Anticommuting sets for a compass model in a field on a star with four arms

Each site has a spin ½ with Pauli matrices X, Y, Z, and a string is a product of these. Enclose the lowest eigenvalue E₀ of
  (a) H = 3X₁X₂ + 3Y₁Y₃ + 3X₁X₄ + 3Z₁Z₅ − Z₁ − Z₂ − Z₃ − Z₄ − Z₅
  (b) H = −Z₁Z₂ + 3X₁X₃ − X₁X₄ + 3Y₁Y₅ − X₁ − X₂ − X₃ − X₄ − X₅

Bounds are rounded outwards (lower ones down, upper ones up). Percentages come from the rounded numbers as printed.

(a) Giving each term its own lowest eigenvalue, E₀ ≥ −17. These terms anticommute:
  X₁X₂ with Y₁Y₃, Z₁Z₅, Z₁, Z₂
  Y₁Y₃ with X₁X₄, Z₁Z₅, Z₁, Z₃
  X₁X₄ with Z₁Z₅, Z₁, Z₄
A sum Σ aP of mutually anticommuting strings squares to Σ a², so it is at least −√(Σ a²). Splitting the terms into such groups,
  3X₁X₂ − Z₂ ≥ −√(9 + 1) = −√10
  3Y₁Y₃ + 3X₁X₄ + 3Z₁Z₅ ≥ −√(9 + 9 + 9) = −3√3
  −Z₁ − Z₃ − Z₄ − Z₅ ≥ −4 (term by term)
and E₀ ≥ −4 − 3√3 − √10 ≥ −12.3585.

Putting a = ⟨P⟩ gives Σ⟨P⟩² ≤ 1 on any such set. These inequalities can be added with weights, even where the sets overlap. The weighted sets
  3 × {X₁X₂, Z₂}
  3 × {X₁X₂, Y₁Y₃, Z₁}
  2 × {Y₁Y₃, Z₃}
  3 × {X₁X₄, Z₄}
  2 × {Z₅}
  3 × {X₁X₂, Y₁Y₃, Z₁Z₅}
  6 × {Y₁Y₃, X₁X₄, Z₁Z₅}
add up to 9⟨X₁X₂⟩² + 14⟨Y₁Y₃⟩² + 9⟨X₁X₄⟩² + 9⟨Z₁Z₅⟩² + 3⟨Z₁⟩² + 3⟨Z₂⟩² + 2⟨Z₃⟩² + 3⟨Z₄⟩² + 2⟨Z₅⟩² ≤ 22. By Cauchy–Schwarz, with each squared coupling divided by its coefficient in that sum,
  ⟨H⟩² ≤ 22·(9/9 + 9/14 + 9/9 + 9/9 + 1/3 + 1/3 + 1/2 + 1/3 + 1/2) = 869/7,
so E₀ ≥ −11.1420.

For an upper bound, start from the state with Z₁ = −1, Z₂ = Z₃ = Z₄ = Z₅ = 1. With c = cos θ and s = sin θ, U = exp(iθG/2) has U†PU = cP + i·sPG if P anticommutes with G. Apply U in turn for
  G = X₁Y₂, c₁ = 21/29, s₁ = 20/29
  G = X₁Y₄, c₂ = 3/5, s₂ = 4/5
  G = Y₁X₃, c₃ = 12/13, s₃ = −5/13
Only products of the fixed strings have nonzero means in the starting state, so ⟨X₁X₂⟩ = −s₁c₃ = −240/377, ⟨Y₁Y₃⟩ = s₃ = −5/13, ⟨X₁X₄⟩ = −s₂c₃ = −48/65, ⟨Z₁Z₅⟩ = ⟨Z₁⟩ = −c₁c₂c₃ = −756/1885, ⟨Z₂⟩ = c₁ = 21/29, ⟨Z₃⟩ = c₃ = 12/13, ⟨Z₄⟩ = c₂ = 3/5, ⟨Z₅⟩ = 1. This gives ⟨H⟩ = 3·(−240/377) + 3·(−5/13) + 3·(−48/65) + 3·(−756/1885) + 756/1885 − 21/29 − 12/13 − 3/5 − 1 ≤ −9.3283.

Hence −11.1420 ≤ E₀ ≤ −9.3283, a gap of 19% of the trial energy's depth below the spectrum's mean (at 0). Numerically (uncertified) E₀ ≈ −9.5464, so the lower bound has 88% of the slack. In the numerical ground state the sets have Σ⟨P⟩² ≈ 0.87, 0.89, 0.97, 0.87, 1.00, 0.89, 0.89. Equality in the bound would need, among other things, ⟨Z₁⟩ ≈ 0.66, ⟨Z₁Z₅⟩ ≈ −0.66 and ⟨Z₃⟩ ≈ 0.99, where that state has −0.41, −0.41 and 0.89.

(b) Term by term, E₀ ≥ −13. These terms anticommute:
  Z₁Z₂ with X₁X₃, X₁X₄, Y₁Y₅, X₁, X₂
  X₁X₃ with Y₁Y₅
  X₁X₄ with Y₁Y₅
  Y₁Y₅ with X₁, X₅
Grouping the terms,
  −Z₁Z₂ + 3X₁X₃ + 3Y₁Y₅ ≥ −√(1 + 9 + 9) = −√19
  −X₁ − X₂ − X₃ − X₄ − X₁X₄ − X₅ ≥ −6 (term by term)
and E₀ ≥ −6 − √19 ≥ −10.3589.

The weighted sets
  1 × {Z₁Z₂, X₂}
  1 × {X₃}
  1 × {X₄}
  3 × {Z₁Z₂, X₁X₃, Y₁Y₅}
  1 × {Z₁Z₂, X₁X₄, Y₁Y₅}
  1 × {Z₁Z₂, Y₁Y₅, X₁}
  1 × {Y₁Y₅, X₅}
add up to 6⟨Z₁Z₂⟩² + 3⟨X₁X₃⟩² + ⟨X₁X₄⟩² + 6⟨Y₁Y₅⟩² + ⟨X₁⟩² + ⟨X₂⟩² + ⟨X₃⟩² + ⟨X₄⟩² + ⟨X₅⟩² ≤ 9. By Cauchy–Schwarz,
  ⟨H⟩² ≤ 9·(1/6 + 9/3 + 1 + 9/6 + 1 + 1 + 1 + 1 + 1) = 96,
so E₀ ≥ −4√6 ≥ −9.7980.

For an upper bound, take these blocks side by side (unnormalized, with Z = 1 on ↑):
  5|↑↑⟩ + 3|↑↓⟩ + 3|↓↑⟩ + 5|↓↓⟩ on sites 1 and 5, with ⟨X₁⟩ = ⟨X₅⟩ = 15/17, ⟨Z₁⟩ = 0, ⟨Y₁Y₅⟩ = −8/17
  |↑⟩ + |↓⟩ on site 2, with ⟨X₂⟩ = 1, ⟨Z₂⟩ = 0
  |↑⟩ − |↓⟩ on site 3, with ⟨X₃⟩ = −1
  |↑⟩ + |↓⟩ on site 4, with ⟨X₄⟩ = 1
A term's mean is the product of its parts' means in the blocks. This gives ⟨H⟩ = 3·(15/17)·(−1) − 15/17 + 3·(−8/17) − 15/17 − 1 + 1 − 1 − 15/17 = −131/17 ≤ −7.7058.

Hence −9.7980 ≤ E₀ ≤ −7.7058, a gap of 27% of the trial energy's depth below the spectrum's mean (at 0). Numerically E₀ ≈ −7.7823, so the lower bound has 96% of the slack. In the ground state the sets have Σ⟨P⟩² ≈ 1.00, 1.00, 1.00, 1.00, 1.00, 1.00, 1.00. Equality in the bound would need, among other things, ⟨X₃⟩ ≈ 0.92, ⟨X₁X₃⟩ ≈ −0.92 and ⟨Y₁Y₅⟩ ≈ −0.46, where that state has −1.00, −0.88 and −0.44.